A particle in a wavy disc with the harmonics 4 and 5

A hard wall follows (0.8ρ cos t, ρ sin t), with ρ = 1 − 0.1 cos 4t + 0.05 cos 5t. Bound the lowest eigenvalue λ of the continuum −∇² inside.

Bounds, including those on the sums u and v, are rounded outwards (lower ones down, upper ones up). Percentages come from the printed bounds.

The area is 0.805π, so Faber–Krahn gives λ ≥ 7.184. In polar coordinates, these two sums solve −∇²ψ = k²ψ exactly, for k = 2.71 and 2.87:

u = J₀(2.71r) − 0.45 J₂(2.71r) cos 2θ + 0.14 J₃(2.71r) cos 3θ − 1.7 J₄(2.71r) cos 4θ + 3.2 J₅(2.71r) cos 5θ
v = J₀(2.87r) + 0.1 J₁(2.87r) cos θ − 0.39 J₂(2.87r) cos 2θ + 0.08 J₃(2.87r) cos 3θ − 1.4 J₄(2.87r) cos 4θ + 2.1 J₅(2.87r) cos 5θ

Along the part of the wall that symmetry doesn't repeat, with each term rounded to four decimals and left out if that gives zero:

t | r, θ | u on the wall | v on the wall
0° | 0.760, 0.0° | 0.1896 − 0.1647 + 0.0194 − 0.0642 + 0.0258 = 0.0059 | 0.1208 + 0.0559 − 0.1526 + 0.0127 − 0.0647 + 0.0221 = −0.0058
15° | 0.785, 18.5° | 0.1515 − 0.1366 + 0.0119 − 0.0197 − 0.0014 = 0.0057 | 0.0816 + 0.0520 − 0.1261 + 0.0078 − 0.0199 − 0.0012 = −0.0058
30° | 0.860, 35.8° | 0.0389 − 0.0595 − 0.0078 + 0.0793 − 0.0455 = 0.0054 | −0.0326 + 0.0409 − 0.0543 − 0.0051 + 0.0794 − 0.0387 = −0.0104
45° | 0.964, 51.3° | −0.1027 + 0.0455 − 0.0299 + 0.1311 − 0.0175 = 0.0265 | −0.1713 + 0.0263 + 0.0407 − 0.0192 + 0.1300 − 0.0147 = −0.0082
60° | 1.025, 65.2° | −0.1764 + 0.1389 − 0.0362 + 0.0282 + 0.0824 = 0.0369 | −0.2402 + 0.0151 + 0.1226 − 0.0230 + 0.0278 + 0.0691 = −0.0286
75° | 0.986, 77.9° | −0.1302 + 0.1916 − 0.0206 − 0.1037 + 0.0729 = 0.0100 | −0.1973 + 0.0084 + 0.1706 − 0.0132 − 0.1026 + 0.0614 = −0.0727
90° | 0.900, 90.0° | −0.0176 + 0.1967 − 0.1154 = 0.0637 | −0.0888 + 0.1782 − 0.1151 = −0.0257
105° | 0.891, 102.1° | −0.0047 + 0.1778 + 0.0166 − 0.0740 − 0.0464 = 0.0693 | −0.0761 − 0.0101 + 0.1614 + 0.0108 − 0.0739 − 0.0394 = −0.0273
120° | 0.978, 114.8° | −0.1199 + 0.1355 + 0.0330 + 0.0242 − 0.0670 = 0.0058 | −0.1876 − 0.0171 + 0.1209 + 0.0211 + 0.0240 − 0.0564 = −0.0951
135° | 1.028, 128.7° | −0.1793 + 0.0471 + 0.0340 + 0.1613 + 0.0231 = 0.0862 | −0.2429 − 0.0223 + 0.0415 + 0.0216 + 0.1588 + 0.0194 = −0.0239
150° | 0.934, 144.2° | −0.0639 − 0.0639 + 0.0093 + 0.1048 + 0.0660 = 0.0523 | −0.1340 − 0.0363 − 0.0575 + 0.0060 + 0.1042 + 0.0558 = −0.0618
165° | 0.764, 161.5° | 0.1840 − 0.1322 − 0.0111 − 0.0179 + 0.0012 = 0.0240 | 0.1150 − 0.0528 − 0.1225 − 0.0073 − 0.0181 + 0.0010 = −0.0847
180° | 0.680, 180.0° | 0.3151 − 0.1424 − 0.0147 − 0.0430 − 0.0154 = 0.0996 | 0.2519 − 0.0579 − 0.1333 − 0.0097 − 0.0436 − 0.0132 = −0.0058

A fine grid with a bound on the second derivative proves u ≥ 0.0045 and v ≤ −0.0055 on the whole wall. As v(0) = 1, a nodal domain of v lies inside, so λ ≤ 2.87² = 8.2369. If u were negative somewhere inside, that nodal domain would have the level 2.71², and so by Faber–Krahn an area of at least 0.7874π. For r ≤ 0.15, |Jₘ(x)| ≤ (x/2)ᵐ/m! gives u ≥ J₀(0.4065) − 0.010 > 0. The remaining area 0.7825π is too small. So u is positive, and by Barta λ ≥ 2.71² = 7.3441. Linear programs for the coefficients, which must leave a margin for the gaps in the grid, give:

highest order | lower | upper | gap/upper | time
0 | 5.4 | 12.6 | 57% | 0.2 s
1 | 5.4 | 11.2 | 52% | 0.5 s
2 | 6.21 | 9.23 | 33% | 0.4 s
4 | 6.93 | 8.46 | 18% | 0.5 s
7 | 7.43 | 8.14 | 8.7% | 0.7 s
11 | 7.63 | 7.94 | 3.9% | 1.0 s
17 | 7.72 | 7.85 | 1.7% | 1.6 s

The best lower bound, 7.72, beats Faber–Krahn by 7.5%.